Critical couplings of the Gaussian-screened Coulomb potential, from Birman–Schwinger traces

In the continuum in three dimensions, H = −∇² − g v(r) (ħ = 1, mass ½), with v(r) = e^(−r²)/r. Bound states with ℓ = 3 appear at couplings g₁ < g₂ < …. Bound the first two from the sums Tₙ = Σⱼ gⱼ⁻ⁿ, then repeat for ℓ = 4 and for ℓ = 5.

Bounds are rounded outwards (lower ones down, upper ones up). Percentages come from the printed numbers.

At zero energy the radial function is r³f, with f″ + 8f′/r = −g v f and f(0) = 1. It decays when the Jost function D(g) = f(∞) vanishes. Expanding f = Σ(−g)ⁿfₙ gives f₀ = 1 and fₙ₊₁(r) = ∫₀^r s v(s) [1 − (s/r)⁷] fₙ(s) ds/7, and these nested integrals were enclosed with piecewise Taylor polynomials in 0.7 s. With D = Σ(−g)ⁿdₙ:

d₁ = ∫ r v dr/7 = √π/14 ≈ 0.1266038
d₂ ≈ 0.007299032, d₃ ≈ 0.0002572034, d₄ ≈ 6.269240×10⁻⁶, d₅ ≈ 1.133480×10⁻⁷, d₆ ≈ 1.590972×10⁻⁹

Decimals are shown rounded, and later steps use unrounded values. D is the determinant Π(1 − g/gⱼ) of a positive kernel, so T₁ = d₁, T₂ = d₁T₁ − 2d₂, and so on by Newton's identities:

T₂ ≈ 0.016028534 − 0.014598063 ≈ 0.001430471
T₃ ≈ 0.00018110312 − 0.00092408546 + 0.00077161032 ≈ 0.00002862798
T₄ ≈ 3.62441283×10⁻⁶ − 0.00001044105250 + 0.00003256294496 − 0.00002507695985 ≈ 6.693454×10⁻⁷
T₅ ≈ 1.673716×10⁻⁸, T₆ ≈ 4.331260×10⁻¹⁰

Positivity means Tₙ^(−1/n) < g₁ < Tₙ₋₁/Tₙ. By Bonferroni's inequalities, the first zero of D cut off at order n is a lower bound for odd n and an upper one for even n. A validated node count gives 36.827 < g₁ < 36.828, and brackets give each printed bound's relative error, from the middle of that interval.

n | Tₙ^(−1/n) | Tₙ₋₁/Tₙ | zero at order n
1 | 7.8 (79%) | none | 7.8 (79%)
2 | 26.4 (28%) | 88.6 (141%) | none
3 | 32.6 (11%) | 50.0 (36%) | 13.3 (64%)
4 | 34.9 (5.2%) | 42.8 (16%) | none
5 | 35.91 (2.5%) | 40.0 (8.6%) | 19.0 (48%)
6 | 36.35 (1.3%) | 38.7 (5.1%) | none

Four traces also define a 2×2 Ritz problem, (T₁ − gT₂)(T₃ − gT₄) = (T₂ − gT₃)², or g² − 317.5096g + 11442.80 = 0. Its roots G₁ ≈ 41.4506 and G₂ ≈ 276.06 give g₁ ≤ 41.5, 1.3 times closer than T₃/T₄, and g₂ ≤ 277. Taking G₂⁻⁴ ≈ 1.72×10⁻¹⁰ out of T₄ raises that trace's bound from 34.9612 to g₁ ≥ 34.9635, which removes 0.12% of its error. Taking G₁⁻⁴ ≈ 3.3875×10⁻⁷ out of T₄ gives g₂ ≥ 41.7, which is 27% below the node count's g₂ ≈ 57.289.

For ℓ = 4, the kernel is [1 − (s/r)⁹]/9:
d₁ = ∫ r v dr/9 = √π/18 ≈ 0.09846966
d₂ ≈ 0.004509205, d₃ ≈ 0.0001285360, d₄ ≈ 2.575138×10⁻⁶
T₂ ≈ 0.00969627362 − 0.00901841037 ≈ 0.0006778633
T₃ ≈ 0.000066748963 − 0.000444019894 + 0.000385608101 ≈ 8.337170×10⁻⁶
T₄ ≈ 8.2095829×10⁻⁷ − 3.05662450×10⁻⁶ + 0.00001265689933 − 0.00001030055056 ≈ 1.206826×10⁻⁷
Then g² − 506.7634g + 29392.06 = 0, so 53.6 ≤ g₁ ≤ 66.9 and, from T₄, 61.3 ≤ g₂ ≤ 440.

For ℓ = 5, the kernel is [1 − (s/r)¹¹]/11:
d₁ = ∫ r v dr/11 = √π/22 ≈ 0.08056608
d₂ ≈ 0.003059112, d₃ ≈ 0.00007317684, d₄ ≈ 1.243617×10⁻⁶
T₂ ≈ 0.00649089391 − 0.00611822386 ≈ 0.0003726701
T₃ ≈ 0.000030024567 − 0.000246460669 + 0.000219530523 ≈ 3.094421×10⁻⁶
T₄ ≈ 2.49305380×10⁻⁷ − 1.140039404×10⁻⁶ + 5.895571535×10⁻⁶ − 4.974469540×10⁻⁶ ≈ 3.036797×10⁻⁸
Then g² − 742.5860g + 63395.86 = 0, so 75.7 ≤ g₁ ≤ 98.5 and, from T₄, 84 ≤ g₂ ≤ 645.

In these two cases node counts give g₁ ≈ 57.825 and 83.481, and g₂ ≈ 82.976 and 113.31, so g₂/g₁ goes from 1.56 to 1.43 and 1.36. Bargmann's 1/T₁ now falls short of g₁ by 82% and 85%, and T₂^(−1/2) by 34% and 38%. These intervals don't order the second ℓ = 3 level and the first ℓ = 5 level, which the node count puts at g ≈ 57.289 and 83.481.